A one-dimensional cluster ABC with contact forces

The real line holds one particle A of mass 5, one particle B of mass 5 and one particle C of mass 1. H = Σpᵢ²/2mᵢ + Σgᵢⱼδ(xᵢ − xⱼ) over three pairs (ħ = 1), where g(AB) = −1, g(AC) = 0 and g(BC) = −1. Is ABC stable, and where is the bottom E of its spectrum?

Decimal bounds, including those on the margin of stability, are rounded outwards (lower ones down, upper ones up). Percentages come from the printed bounds.

A pair of reduced mass μ has the cusp exp(−κ|x|), with κ = −μg: κ(AB) = 1 × 5/2 = 5/2, κ(AC) = 0 × 5/6 = 0 and κ(BC) = 1 × 5/6 = 5/6. So AB is bound at −½ × 5/2 × 1 = −5/4 and BC is bound at −½ × 5/6 × 1 = −5/12.

Hall–Post: the internal kinetic energy is the sum of the pairs' relative ones with weights (mᵢ + mⱼ)/11, and each weight divides that pair's energy. That gives E ≥ −(5/4)/(10/11) − (5/12)/(6/11) = −77/36 ≥ −2.1389.

Barta: E is at least the least Hψ/ψ of any positive ψ. The product ψ of the three cusps cancels every δ, and decays in each gap at the rate a = Σκ of the pairs spanning it. With vᵢ = −∂ᵢ ln ψ/mᵢ, the three orderings up to reflection have
ordering | a | v | Hψ/ψ = −Σ½mv² | probability
ABC | 5/2, 5/6 | −1/2, 1/3, 5/6 | −5/8 − 5/18 − 25/72 = −5/4 | 1/2
ACB | 5/2, 10/3 | −1/2, −5/6, 2/3 | −5/8 − 25/72 − 10/9 = −25/12 | 1/8
BAC | 10/3, 5/6 | −2/3, 1/2, 5/6 | −10/9 − 5/8 − 25/72 = −25/12 | 3/8
The least value, in ACB and BAC, proves E ≥ −25/12 ≥ −2.0834. The probabilities go as 1/Πa, and averaging gives E ≤ −5/3 ≤ −1.6666.

The v need not be a gradient. Squaring ∂ᵢ + mᵢvᵢ proves E ≥ −max Σ½mv² whenever the separation speeds of two neighbours, before and after their exchange, add up to at least −2g: 2 for AB, 0 for AC and 2 for BC. The optimum rounds to this, with v reversed and negated in mirror images.
ordering | v | Σ½mv²
ABC | −0.58, 0.37, 1 | 1.68325
ACB | −0.44, −0.77, 0.6 | 1.68045
BAC | −0.6, 0.45, 0.78 | 1.71045
In ABC, for instance, AB has 0.95 + 1.05 = 2 with BAC and BC has 0.63 + 1.37 = 2 with ACB. Hence E ≥ −1.71045.

For an upper bound, let the rate in a gap depend freely on the two groups that it separates: a = 2.6 for A–BC, 3.2 for B–AC and 0.89 for C–AB.
ordering | probability, rounded to sum to 1 | v | Σ½mv² | contacts Σga
ABC | 0.4783 | −0.52, 0.342, 0.89 | 1.364 | −2.6 − 0.89 = −3.49
ACB | 0.1330 | −0.52, −0.6, 0.64 | 1.880 | −3.2
BAC | 0.3887 | −0.64, 0.462, 0.89 | 1.954 | −3.2
The unrounded entries give E ≤ −1.6766, and sums of 3, 8 and 24 such functions give −1.6800, −1.6834 and −1.6840 (0.62 s).

Against E ≤ −1.6840, relative gaps are 27% for Hall–Post, 24% for Barta and 0.61% for the unrounded v, whose bound is −1.6942 (8 ms). Uncertified, the optimum's multipliers (and the trial state) give probability 0.435 (0.459) to ABC, 0.419 (0.407) to BAC and 0.146 (0.134) to ACB, while ⟨δ⟩ is 2.51 (2.51) for AB, 0.65 (0.68) for AC and 0.87 (0.86) for BC.

Thresholds are −5/4 for C + AB, −5/12 for A + BC and 0 for B + AC. So ABC is stable, by at least 0.4340 and at most 0.4442, against C + AB.